Cutting the anion of triangulene into fragments: lower bounds in the Hubbard model

The neutral parent is C₂₂H₁₂, with the SMILES [CH]1C=Cc2cc3c4c(cc5cccc6cc1c2c4c65)C=C[CH]3. Its 22 carbons, numbered in that order, have one π orbital each, and the 27 bonds are 1–2–…–19, 20–21–22, 1–16, 4–17, 6–22, 7–18, 8–20, 10–19 and 14–19. The Hamiltonian is H = −t Σ hᵢⱼ + U Σ nᵢ↑nᵢ↓, where hᵢⱼ = Σσ (c†ᵢσ cⱼσ + h.c.) hops along a bond. Here t = 1 and U = 12, so energies are in units of t.

We bound E₀, the lowest energy of this finite lattice model with 23 π electrons, using interacting pieces of at most six atoms.

Bounds are rounded outwards (lower ones down, upper ones up). Gaps and percentages come from the printed numbers.

From above, the best determinant found, with Sᶻ = 3/2, gives 6.280 and a matrix-product state of bond dimension 300 gives E₀ ≤ 4.236, with a hopping energy of −12.8. For a lower bound, put xᵢ = nᵢ − 1 and qᵢ = xᵢ²/2. Since Σxᵢ = 1, the on-site terms equal 12Σqᵢ + 6, and any multiple μ(Σxᵢ − 1) can be subtracted. If H is cut into pieces, E₀ is at least the sum of their lowest eigenvalues, each taken over all electron numbers N and spins S (Anderson's bound).

Start with the hexagons. Each term is shared equally among those of the six pieces that contain it. Here μ = 4.2, which leaves a constant of 10.2. Like pieces share a row.

piece | how many | N, S | energy ≥
−(h₁₂ + h₁,₁₆ + h₂₃ + h₃₄) − 0.5(h₄,₁₇ + h₁₆,₁₇) + 12(q₁ + q₂ + q₃) + 6(q₄ + q₁₆) + 4q₁₇ − 4.2(x₁ + x₂ + x₃) − 2.1(x₄ + x₁₆) − 1.4x₁₇ | 3 | 7, 1/2 | −1.421
−(h₄₅ + h₅₆) − 0.5(h₄,₁₇ + h₆₇ + h₇,₁₈ + h₁₇,₁₈) + 6(q₄ + q₆) + 12q₅ + 4(q₇ + q₁₇ + q₁₈) − 2.1(x₄ + x₆) − 4.2x₅ − 1.4(x₇ + x₁₇ + x₁₈) | 3 | 7, 1/2 | −1.358

So E₀ ≥ 10.2 − 3×1.421 − 3×1.358 = 1.863. The pieces' ground states disagree: ⟨h₄,₁₇⟩ is 0.54 in {4, 5, 6, 7, 17, 18} but 0.65 in {1, 2, 3, 4, 16, 17} (the symmetry-averaged trial state has 0.47), and ⟨q₇⟩ is 0.117 in {4, 5, 6, 7, 17, 18} but 0.159 in {6, 7, 8, 20, 21, 22} (the trial state has 0.066). Moving a little of a term to the piece where it contributes the higher energy raises the sum.

The next table tunes the shares, then adds a free-electron piece that spans the whole graph (its minimum is −Σ|one-electron levels|), and then lets overlapping pieces trade terms Sᵢ·Sⱼ, xᵢxⱼ and longer hops that cancel in the sum. Each entry has its own tuned μ.

pieces | how many | atoms in each | equal | tuned | free piece | trades | gap/hopping energy | seconds
bonds | 27 | 2 | −8.48 | −8.43 | −7.59 | −7.59 | 92% | 1.4
stars (an atom and its neighbours) | 22 | 3–4 | −0.26 | 1.39 | 1.39 | 1.45 | 22% | 3.9
connected triples | 42 | 3 | −1.73 | −0.76 | −0.76 | −0.73 | 39% | 4.8
hexagons | 6 | 6 | 1.96 | 2.04 | 2.04 | 2.04 | 17% | 13
connected sets of four | 76 | 4 | −1.18 | 1.57 | 1.57 | 1.74 | 20% | 21
bonds with all their neighbours | 27 | 4–6 | 0.42 | 2.10 | 2.10 | 2.29 | 15% | 28

For the bonds with all their neighbours, the three steps remove 44%, 0% and 5% of the equal shares' gap.

Here is a whole certificate on the bonds with all their neighbours, with the shares from the column “tuned” rounded. Here μ = 3.95, which leaves a constant of 9.95. Copies are images under the symmetries of H. A piece's slack is its mean in the symmetry-averaged trial state less its bound.

piece | copies | N, S | energy ≥ | slack
−0.35h₁₂ − 0.45h₂₃ − 0.15h₃₄ + 1.95q₁ + 5.05q₂ + 3.95q₃ + 0.55q₄ − 0.85x₁ − 1.575x₂ − 1.2x₃ − 0.25x₄ | 6 | 4, 0 | −0.276 | 0.060
−0.2h₁₂ − 0.4h₁,₁₆ − 0.3h₁₅,₁₆ − 0.25h₁₆,₁₇ + 3.75q₁ + 0.95q₂ + 1.6q₁₅ + 3.7q₁₆ + 0.85q₁₇ − 1.05x₁ − 0.4x₂ − 0.6x₁₅ − 1.15x₁₆ − 0.3x₁₇ | 6 | 6, 0 | −0.343 | 0.092
−0.25(h₁,₁₆ + h₁₅,₁₆) − 0.15(h₄,₁₇ + h₁₇,₁₈) − 0.3h₁₆,₁₇ + 1.25q₁ + 0.5q₄ + 1.4q₁₅ + 3.45q₁₆ + 2.55q₁₇ + 0.55q₁₈ − 0.45x₁ − 0.2(x₄ + x₁₈) − 0.55x₁₅ − 1.1x₁₆ − 0.75x₁₇ | 6 | 7, 1/2 | −0.324 | 0.101
−0.2(h₁,₁₆ + h₁₆,₁₇) − 0.15h₁₄,₁₅ − 0.3h₁₅,₁₆ + 1.1q₁ + 0.45q₁₄ + 3q₁₅ + 2.95q₁₆ + 0.65q₁₇ − 0.4x₁ − 0.2x₁₄ − 0.825x₁₅ − 0.9x₁₆ − 0.25x₁₇ | 6 | 6, 0 | −0.249 | 0.078
−0.1(h₄,₁₇ + h₁₆,₁₇) − 0.2(h₇,₁₈ + h₁₈,₁₉) − 0.3h₁₇,₁₈ + 0.4(q₄ + q₁₆) + 0.75(q₇ + q₁₉) + 2.4q₁₇ + 2.9q₁₈ − 0.15(x₄ + x₁₆) − 0.3(x₇ + x₁₉) − 0.75x₁₇ − (11/12)x₁₈ | 3 | 7, 1/2 | −0.287 | 0.104

So E₀ ≥ 9.95 − 6×0.276 − 6×0.343 − 6×0.324 − 6×0.249 − 3×0.287 = 1.937. The slacks of all copies add up to 2.298, which is this certificate's gap up to rounding, and 26% of that lies in the piece on {1, 4, 15, 16, 17, 18} and its images. The best entry in the table of all the cuts gives 2.29 ≤ E₀ ≤ 4.236.